Moment bounds for a tetrahedron of two-orbital ions with nine electrons

The cluster has eight orbitals and nine electrons, with model parameters in eV:
- ions A, B, C and D: orbitals a and b at ε = 0; U = 2, J = 0.3
Each atom has Σ εᵢnᵢ + U Σ nᵢ↑nᵢ↓, plus Kanamori's (U − 5J/2)nᵢnⱼ − 2J Sᵢ·Sⱼ + J(c†ᵢ↑c†ᵢ↓cⱼ↓cⱼ↑ + h.c.) for each pair of its orbitals. The hopping −t Σσ (c†ᵢσ cⱼσ + h.c.) has t = 0.4 for A(a)–B(a), B(a)–C(a), C(a)–D(a), A(a)–D(a), A(a)–C(a) and B(a)–D(a); t = 0.2 for A(b)–B(b), B(b)–C(b), C(b)–D(b), A(b)–D(b), A(b)–C(b) and B(b)–D(b).

E(S) is this finite model's lowest energy with total spin S, measured from 7.8 eV, the rounded minimum without hopping. Do high-degree operators on single atoms or bilinears between atoms give the better lower bound?

Bounds are rounded outwards (lower ones down, upper ones up, after a tiny safety margin that can shift even round values). Gaps and percentages come from the printed numbers.

Writing n(s) for n electrons with spin s, the interacting atoms have these lowest energies at and near their fillings:
- A, B, C and D: 1(1/2) at 0; 2(0) at 1.7; 2(1) at 1.1; 3(1/2) at 4.5; 4(0) at 9

Without hopping, a lowest state has 2(1) on A, 2(1) on B, 2(1) on C and 3(1/2) on D, at 1.1 + 1.1 + 1.1 + 4.5. With it, numerical eigenvectors give E(1/2) ≤ −1.1406, E(3/2) ≤ −1.2349, E(5/2) ≤ −1.2546 and E(7/2) ≤ −1.1999. For certified lower bounds we minimize ⟨H⟩ over symmetric moments that make ⟨X†Y⟩ positive semidefinite for X and Y in one list for the whole cluster, in a state annihilated by Σnᵢ − 9, by the total Sᶻ − S and S⁺, and by operators that lead to an impossible sector. The list always has 1, c, c† and the bilinears within each atom.

One route adds the bilinears between atoms, which gives the D, Q and G conditions. The other makes each interacting atom's density matrix positive, and adds the spin-½ parts of its cubic operators c†cc and quintic ones c†c†ccc, with adjoints, in which just one orbital, a hopping one, appears an odd number of times. For example, with A's orbitals numbered in order, the commutator of c₁↑ with that atom's energy is 2n₁↓c₁↑ + 1.1n₂↑c₁↑ + 1.4n₂↓c₁↑ − 0.3S⁻₂c₁↓ + 0.3c†₁↓c₂↓c₂↑. Spin dressing adds Sᶻc↑ + S⁻c↓, with an ion's spin and another atom's hopping electron.

constraints | moments for each S | seconds | E(3/2) ≥ | E(5/2) ≥ | E(7/2) ≥ | gap/|E(5/2)|
atomic density matrices | 51, 51, 51 | 0.2 | −2.201 | −2.201 | −1.2001 | 75%
those + cubic | 107, 107, 107 | 0.6 | −1.763 | −1.565 | −1.2001 | 25%
those + cubic + quintic | 227, 227, 227 | 0.9 | −1.739 | −1.525 | −1.2001 | 22%
DQG | 116, 116, 116 | 0.5 | −1.552 | −1.359 | −1.2001 | 8.3%
DQG + atomic density matrices | 121, 121, 121 | 1.0 | −1.531 | −1.3462 | −1.2001 | 7.3%
both routes | 281, 281, 281 | 1.6 | −1.513 | −1.3285 | −1.2001 | 5.9%
both + spin dressing | 355, 355, 355 | 2.5 | −1.444 | −1.3224 | −1.2001 | 5.4%

For the sextet, which hopping takes down to −1.25 eV, the atomic route leaves 2.6 times the gap that DQG does. The trial states put the quartet 19.7 meV above the sextet, but the best bracket on E(3/2) is 209.1 meV wide, so the table doesn't prove that order. These are some uncertified optimal moments for S = 5/2, each rounded on its own, where a hop is Σσ (c†c + h.c.).

mean of | first row | with cubic | DQG | last row | trial state, symmetrized
electrons in A(a) | 1.000 | 1.086 | 1.142 | 1.154 | 1.249
electrons in A(b) | 1.250 | 1.164 | 1.108 | 1.096 | 1.001
spin squared on A | 1.688 | 1.559 | 1.578 | 1.536 | 1.592
hop A(a)–B(a) | 0.667 | 0.554 | 0.440 | 0.489 | 0.483
hop A(b)–B(b) | 0.500 | 0.358 | 0.321 | 0.346 | 0.255
spin product of A and B | 0.167 | 0.210 | 0.203 | 0.217 | 0.199

Scaling every hopping changes the comparison as follows, leaving out S = 7/2 (within 1 meV throughout).

S | factor | E(S) ≤ | with cubic | gap | DQG | gap
3/2 | 0.25 | −0.2360 | −0.407 | 72% | −0.559 | 137%
3/2 | 0.5 | −0.5301 | −0.841 | 59% | −0.839 | 58%
3/2 | 2 | −3.1290 | −3.827 | 22% | −3.359 | 7.4%
3/2 | 4 | −7.4784 | −8.249 | 10% | −7.639 | 2.1%
5/2 | 0.25 | −0.2692 | −0.3604 | 34% | −0.496 | 84%
5/2 | 0.5 | −0.5709 | −0.745 | 30% | −0.727 | 27%
5/2 | 2 | −3.0899 | −3.376 | 9.3% | −3.1274 | 1.2%
5/2 | 4 | −7.2917 | −7.473 | 2.5% | −7.3054 | 0.19%